Weighted clusters for the spin-1/2 XXZ model on the triangular lattice, Δ = 1.5

Spins 1/2 sit on the infinite triangular lattice. Its 2D cell has one site (A), and A(1,0) is A shifted by (1,0) cells. Each cell's three bonds are equivalent, with J = 1: A–A(1,0), A–A(0,1), A–A(1,−1).
H = Σ J (SˣᵢSˣⱼ + SʸᵢSʸⱼ + Δ SᶻᵢSᶻⱼ) counts each bond once, with Δ = 1.5 and ħ = 1. Bound the ground-state energy per site, e.

Bounds are rounded outwards (lower ones down, upper ones up), and a tiny safety margin can shift even round values. Unless stated otherwise, gaps and percentages come from the printed numbers.

Let t be the mean of ⟨SˣSˣ + SʸSʸ⟩ over the bonds and z that of ⟨SᶻSᶻ⟩ over the bonds. Then e = 3t + 4.5 z. One bond splits by its total Sᶻ, with levels −0.875, 0.125, 0.375. Term by term, e ≥ −3 × 0.875 = −2.6250.

Any state bounds e from above. These repeat a unit along the given cell vectors, perhaps with commuting or disjoint gates on top, so that interval arithmetic can evaluate them on the infinite lattice.
optimized unit | repeated by | e ≤
three unentangled spins | (1,1) (1,−2) | −0.475 + 10⁻⁶
three spins with 9 commuting gates exp(−iθSᶻSᶻ), one a bond, in local axes | (1,1) (1,−2) | −0.6002
one 16-site and one 2-site cluster | (4,−2) (1,4) | −0.5910
one 16-site and one 2-site cluster joined by three 4-site gates | (4,−2) (1,4) | −0.6211

For Anderson's cluster bound, spread one cell's total couplings, 3 for t and 4.5 for z, over the matching terms in a cluster, to make an operator W. Averaged over its symmetry copies, ⟨W⟩ = e in the ground state, so e ≥ λ for its lowest eigenvalue λ. The weights can be tuned, and other terms added with weights that cancel over equivalent places, since neither changes that average. These are six of 43 clusters tried with tuned weights, each the best trade-off of bound and simplicity in its size range, except V, picked as a weaker contrast:
I, a triangle: A, A(1,0), A(0,1)
II, A with its six neighbours: A, A(1,0), A(−1,0), A(0,1), A(0,−1), A(1,−1), A(−1,1)
III, A with its six neighbours and two further sites: A, A(−1,0), A(0,−1), A(−1,1), A(1,0), A(0,1), A(1,−1), A(1,−2), A(−1,2)
IV, a bond with six of its eight neighbours and four further sites: A, A(1,0), A(0,1), A(1,−1), A(0,−1), A(1,1), A(−1,1), A(2,−1), A(0,2), A(1,−2), A(−1,2), A(2,−2)
V, a triangle with three of its nine neighbours and six further sites: A, A(1,0), A(0,1), A(1,1), A(1,−1), A(−1,1), A(2,1), A(−2,1), A(1,2), A(1,−2), A(2,−2), A(−2,2)
VI, a bond with its eight neighbours and four further sites: A, A(1,0), A(0,1), A(1,−1), A(−1,0), A(2,0), A(0,−1), A(1,1), A(−1,1), A(2,−1), A(0,2), A(1,−2), A(−1,2), A(2,−2)

The table has certified lower bounds on e, with the number of free weights in brackets. The gap is from a row's best bound to the best trial state's energy, relative to that energy's magnitude, 0.6211.
cluster | sites | bonds | equal weights | tuned weights | added pair terms | added four-site terms | gap | seconds
I | 3 | 3 | −0.8751 | none free | none free | not run | 41% | <0.1
II | 7 | 12 | −0.9127 | −0.7414 (2) | none free | −0.7410 (3) | 19% | 0.4
III | 9 | 16 | −0.8919 | −0.7398 (8) | −0.7232 (16) | −0.7157 (149) | 15% | 3
IV | 12 | 23 | −0.8627 | −0.7210 (12) | −0.7079 (28) | not run | 14% | 4
V | 12 | 18 | −0.8751 | −0.8111 (6) | −0.7878 (14) | not run | 27% | 2
VI | 14 | 29 | −0.8388 | −0.7097 (16) | −0.6954 (44) | not run | 12% | 21
On VI, tuned weights close 59% of the gap from −0.8388 and added pair terms 6.6%. The 9 sites of III beat the 12 of V by 0.0721.

Number the sites of VI from 1 to 14. Each row's terms share its weight evenly.
for | terms | equal weight | mean in a ground state of that W | tuned weight
t | 1–2 | 3/29 | −0.064 | 0.231
t | 1–3, 1–4, 2–3, 2–4 | 12/29 | −0.183 | 0.85
t | 1–5, 2–6 | 6/29 | −0.054 | 0.229
t | 1–7, 1–9, 2–8, 2–10 | 12/29 | −0.098 | 0.522
t | 3–8, 3–9, 4–7, 4–10 | 12/29 | −0.114 | 0.49
t | 3–11, 3–13, 4–12, 4–14 | 12/29 | −0.050 | 0.397
t | 5–7, 5–9, 6–8, 6–10 | 12/29 | −0.254 | 0.13
t | 7–12, 8–11, 9–13, 10–14 | 12/29 | −0.200 | 0.118
t | 11–13, 12–14 | 6/29 | −0.325 | 0.033
z | 1–2 | 9/58 | −0.032 | 0.4
z | 1–3, 1–4, 2–3, 2–4 | 18/29 | −0.096 | 1.378
z | 1–5, 2–6 | 9/29 | −0.015 | 0.273
z | 1–7, 1–9, 2–8, 2–10 | 18/29 | −0.057 | 0.741
z | 3–8, 3–9, 4–7, 4–10 | 18/29 | −0.060 | 0.744
z | 3–11, 3–13, 4–12, 4–14 | 18/29 | −0.022 | 0.503
z | 5–7, 5–9, 6–8, 6–10 | 18/29 | −0.148 | 0.211
z | 7–12, 8–11, 9–13, 10–14 | 18/29 | −0.123 | 0.183
z | 11–13, 12–14 | 9/29 | −0.184 | 0.067
Equal weights let t be −0.325 on 11–13 but −0.050 on the equivalent 3–11. Tuning gives these two terms the weights 0.017 and 0.099, and both means become −0.128 in a mixture of the tuned W's lowest states. For total Sᶻ = 0, 1, 2, 3, 4, W's lowest levels are −0.7097, −0.7096, −0.7030, −0.6687, −0.5740, and no other sector goes below the least of them. With these rounded weights, interval Cholesky factorization proves W ≥ −0.7097, so e ≥ −0.7097.

That optimum still tells apart operators that the lattice makes equivalent. Added terms equalize the sets (a), (b) and (c) in turn, each the best of up to four tried, using 13 of the 28 further free weights.
set | added terms | mean just before its turn | weight
(a) | SˣSˣ + SʸSʸ on 1–8, 1–10, 2–7, 2–9 | 0.105 | −0.154
(a) | SˣSˣ + SʸSʸ on 1–12, 1–13, 2–11, 2–14 | 0.091 | −0.025
(a) | SˣSˣ + SʸSʸ on 3–4 | 0.085 | −0.039
(a) | SˣSˣ + SʸSʸ on 3–5, 3–6, 4–5, 4–6 | 0.115 | 0.074
(a) | SˣSˣ + SʸSʸ on 7–9, 8–10 | 0.112 | 0.063
(a) | SˣSˣ + SʸSʸ on 7–14, 8–13, 9–11, 10–12 | 0.123 | 0.081
(b) | Sᶻ₁Sᶻ₆, Sᶻ₂Sᶻ₅ | −0.024 | 0.07
(b) | Sᶻ₁Sᶻ₁₁, Sᶻ₁Sᶻ₁₄, Sᶻ₂Sᶻ₁₂, Sᶻ₂Sᶻ₁₃ | −0.022 | 0.099
(b) | Sᶻ₃Sᶻ₁₀, Sᶻ₄Sᶻ₈, Sᶻ₃Sᶻ₇, Sᶻ₄Sᶻ₉ | −0.025 | 0.014
(b) | Sᶻ₅Sᶻ₁₂, Sᶻ₅Sᶻ₁₃, Sᶻ₆Sᶻ₁₁, Sᶻ₆Sᶻ₁₄ | −0.054 | −0.09
(b) | Sᶻ₇Sᶻ₁₀, Sᶻ₈Sᶻ₉ | −0.042 | −0.093
(c) | SˣSˣ + SʸSʸ on 3–12, 3–14, 4–11, 4–13 | −0.057 | 0.097
(c) | SˣSˣ + SʸSʸ on 5–8, 5–10, 6–7, 6–9 | −0.112 | −0.061
(c) | SˣSˣ + SʸSʸ on 5–11, 5–14, 6–12, 6–13 | −0.073 | −0.026
(c) | SˣSˣ + SʸSʸ on 7–8, 9–10 | −0.085 | −0.048
(c) | SˣSˣ + SʸSʸ on 7–13, 8–14, 9–12, 10–11 | −0.059 | 0.038
The 18 earlier weights are now 0.187, 0.781, 0.25, 0.559, 0.546, 0.393, 0.133, 0.101, 0.05, 0.519, 1.558, 0.264, 0.665, 0.589, 0.592, 0.075, 0.173, 0.065. With this rounding, W ≥ −0.7010, so e ≥ −0.7010, a gain of 0.0087. With unrounded weights, the three steps bring 46%, 27% and 27% of the gain. The table's −0.6954 comes from a separate certificate, with all 44 free weights tuned to seven decimals.

The best lower bound is the table's entry for VI with added pair terms, whose certificate isn't printed. So −0.6954 ≤ e ≤ −0.6211, which is 0.1461 to 0.2204 below the unentangled state's −0.475. Diagonalizing 12 sites with periods (3,0) (2,−4) gives an uncertified −0.7092, which the lower bound rules out for the infinite lattice.
uncertified mean | optimum of cluster VI | best trial state | difference × coefficient in e
t | −0.1241 | −0.1034 | 0.0621
z | −0.0718 | −0.0691 | 0.0122
The last column adds up to 0.0743, which is cluster VI's gap.

Retuning cluster IV, without added terms, at other values of Δ gives these bounds, beside its uncertified means:
Δ | e ≥ | t | z
0 | −0.4352 | −0.14 | −0.05
0.5 | −0.5187 | −0.14 | −0.06
2 | −0.8333 | −0.13 | −0.08
2.5 | −0.9487 | −0.12 | −0.08
3.5 | −1.1851 | −0.12 | −0.08
Used as a trial state at another Δ, the original ground state has energy e + (3z)(Δ − 1.5), which can't be below that row's bound. Since e ≤ −0.6211, Δ = 3.5 gives z ≥ (−1.1851 + 0.6211)/6 ≥ −0.094 and Δ = 0 gives z ≤ (−0.4352 + 0.6211)/(−4.5) ≤ −0.041.